Order of two Bloch levels at Γ in a rectangular lattice with plane group p2gg

A particle in the infinite continuum has H = −∇² + V, with

V = 3 C₁ + 2 C₂ − 1.5 C₃
C₁ = cos x cos y
C₂ = sin 2x sin y
C₃ = sin x sin 2y

The coordinates are the phases bᵢ·r of the cell's reciprocal basis, so ∇² = ∂x² + 1.5∂y², with energies in units of ħ²b₁²/2m. Reciprocal vectors G = (h, j) have integer entries, and |G|² = h² + 1.5j².

At Bloch vector k = (0, 0), sector A is even under (x, y) → (−x + π, y + π), and odd under (x + π, −y + π). Sector B is even under (−x, −y), and odd under (−x + π, y + π). Bound their lowest levels, E_A and E_B, and Δ = E_B − E_A.

Bounds are rounded outwards (lower ones down, upper ones up). Percentages and bounds on Δ come from the printed numbers.

Term by term V ≥ −(3×1 + 2×1 + 1.5×1) = −6.5, and subdividing the cell proves V ≥ v = −3.99.

Sector A has symmetrized waves of kinetic energy 1, 2.5, 5.5, …, of which ten are needed.

function | kinetic energy t | mean square
f₁ = sin x | 1 | 1/2
f₂ = cos x sin y | 2.5 | 1/4
f₃ = sin 2x cos y | 5.5 | 1/4
f₄ = sin 2y | 6 | 1/2
f₅ = sin x cos 2y | 7 | 1/4
f₆ = sin 3x | 9 | 1/2
f₇ = cos 2x sin 2y | 10 | 1/4
f₈ = cos 3x sin y | 10.5 | 1/4
f₉ = sin 3x cos 2y | 15 | 1/4
f₁₀ = sin 2x cos 3y | 17.5 | 1/4

C₁f₁ = (1/2) f₃
C₂f₁ = (1/2) f₂ − (1/2) f₈
C₃f₁ = (1/2) f₄ − (1/2) f₇
Vf₁ = f₂ + 1.5 f₃ − 0.75 f₄ + 0.75 f₇ − f₈
C₁f₂ = (1/4) f₄ + (1/4) f₇
C₂f₂ = (1/4) f₁ − (1/4) f₅ + (1/4) f₆ − (1/4) f₉
C₃f₂ = (1/4) f₃ − (1/4) f₁₀
Vf₂ = 0.5 f₁ − 0.375 f₃ + 0.75 f₄ − 0.5 f₅ + 0.5 f₆ + 0.75 f₇ − 0.5 f₉ + 0.375 f₁₀

So f₁ has energy θ = 1, and squared couplings (after normalization) w₂ = 1²/2 = 0.5, w₃ = 1.5²/2 = 1.125, w₄ = 0.75² = 0.5625, w₇ = 0.75²/2 = 0.28125 and w₈ = 1²/2 = 0.5. Orthogonal to f₁ and f₂, H ≥ t + v ≥ 5.5 − 3.99 = 1.51. So E = −0.51 is a lower bound if the Schur complement of H − E on f₁ and f₂ is nonnegative. Each other function lowers that by at most the product of its couplings over t + v − E, which leaves 1/2 × [[a, b], [b, c]], with
a = 1.51 − 1.125/2.02 − 0.5625/2.52 − 0.28125/6.52 − 0.5/7.02 ≥ 0.615
c = 1.505 − 0.0703125/2.02 − 0.5625/2.52 − 0.125/3.52 − 0.25/5.52 − 0.28125/6.52 − 0.125/11.52 − 0.0703125/14.02 ≥ 1.107
|b| = |0.5 + 0.28125/2.02 + 0.5625/2.52 − 0.28125/6.52| ≤ 0.82
As a > 0 and ac ≥ b², E_A ≥ −0.51. From above, f₁ + u f₂ has energy (1 + u + 1.25 u²)/(1 + 0.5 u²), and u = −0.56 gives E_A ≤ 0.72.

Sector B starts at t = 1, 1.5, 2.5, …, of which eight are needed.

function | t | mean square
g₁ = cos x | 1 | 1/2
g₂ = cos y | 1.5 | 1/2
g₃ = sin x sin y | 2.5 | 1/4
g₄ = cos 2x cos y | 5.5 | 1/4
g₅ = cos x cos 2y | 7 | 1/4
g₆ = sin 2x sin 2y | 10 | 1/4
g₇ = sin 3x sin y | 10.5 | 1/4
g₈ = sin x sin 3y | 14.5 | 1/4

C₁g₁ = (1/2) g₂ + (1/2) g₄
C₂g₁ = (1/2) g₃ + (1/2) g₇
C₃g₁ = (1/2) g₆
Vg₁ = 1.5 g₂ + g₃ + 1.5 g₄ − 0.75 g₆ + g₇
C₁g₂ = (1/2) g₁ + (1/2) g₅
C₂g₂ = (1/2) g₆
C₃g₂ = (1/2) g₃ + (1/2) g₈
Vg₂ = 1.5 g₁ − 0.75 g₃ + 1.5 g₅ + g₆ − 0.75 g₈

Here θ = 1, and w₂ = 1.5² = 2.25, w₃ = 1²/2 = 0.5, w₄ = 1.5²/2 = 1.125, w₆ = 0.75²/2 = 0.28125 and w₇ = 1²/2 = 0.5. Keeping g₁ and g₂, with E = −2.06 below 2.5 − 3.99:
a = 3.06 − 0.5/0.57 − 1.125/3.57 − 0.28125/8.07 − 0.5/8.57 ≥ 1.774
c = 3.56 − 0.28125/0.57 − 1.125/5.07 − 0.5/8.07 − 0.28125/12.57 ≥ 2.76
|b| = |1.5 + 0.375/0.57 + 0.375/8.07| ≤ 2.205
As a > 0 and ac ≥ b², E_B ≥ −2.06. From above, g₁ + u g₂ has energy (1 + 3 u + 1.5 u²)/(1 + u²), and u = −0.85 gives E_B ≤ −0.27.

So far −2.78 ≤ Δ ≤ 0.24, which leaves the order open. Now let P project on a sector's n functions of least kinetic energy, listed above or not. Ritz's upper bound ignores the rest. Schur's lower bound keeps the couplings to them, but lowers V to −3.99 among them. Aronszajn's lowers W = V + 3.99 ≥ 0 to WP(PWP)⁻¹PW, and also bounds the second level, which Temple's inequality needs.

sector | n | Ritz (upper) | Schur | Aronszajn | Temple | (upper − best lower)/splitting | time
A | 1 | 1.00 | −1.73 | −1.57 | no bound | 285% | 4 ms
A | 3 | 0.47 | −0.36 | −0.14 | −1.05 | 68% | 4 ms
A | 7 | 0.170 | 0.072 | 0.080 | −0.167 | 10% | 4 ms
A | 17 | 0.10486 | 0.10460 | 0.10461 | 0.10208 | 0.028% | 4 ms
A | 38 | 0.10463895 | 0.10463891 | 0.10463891 | 0.10463795 | 4.4×10⁻⁶% | 6 ms
B | 1 | 1.00 | −3.14 | −2.56 | no bound | 394% | 3 ms
B | 3 | −0.52 | −1.00 | −0.92 | −1.77 | 44% | 4 ms
B | 7 | −0.749 | −0.822 | −0.814 | −0.958 | 7.2% | 4 ms
B | 17 | −0.79796 | −0.79843 | −0.79841 | −0.80199 | 0.050% | 4 ms
B | 38 | −0.79836993 | −0.79837009 | −0.79837008 | −0.79837267 | 1.7×10⁻⁵% | 6 ms

Hence −0.90300903 ≤ Δ ≤ −0.90300884, and B is lower. Among all the levels at this k (uncertified), E_A is band 3 and E_B is band 2.

First-order perturbation theory gives Δ = 0, missing the splitting. Second order gives 1 − 0.5/1.5 − 1.125/4.5 − 0.5625/5 − 0.28125/9 − 0.5/9.5 ≈ 0.220 for A, which is provably too high, by about 13% of |Δ|. For B it gives 1 − 2.25/0.5 − 0.5/1.5 − 1.125/4.5 − 0.28125/9 − 0.5/9.5 ≈ −4.167, which is provably too low, by about 373% of |Δ|.

Against E_B ≈ −0.7984, at n = 7 the Ritz value, −0.7498, is 0.0486 too high and the Schur bound, −0.8211, is 0.0227 too low. The omitted part of the state has mean kinetic energy 12 and mean potential −0.1 (uncertified), where the bound assumes −3.99. Giving every omitted function the least of their kinetic energies, 10.5, makes the Schur bound −0.8366, which multiplies its error by 1.7. Using the floor −6.5 instead makes the Schur bound −0.8529, which multiplies its error by 2.4.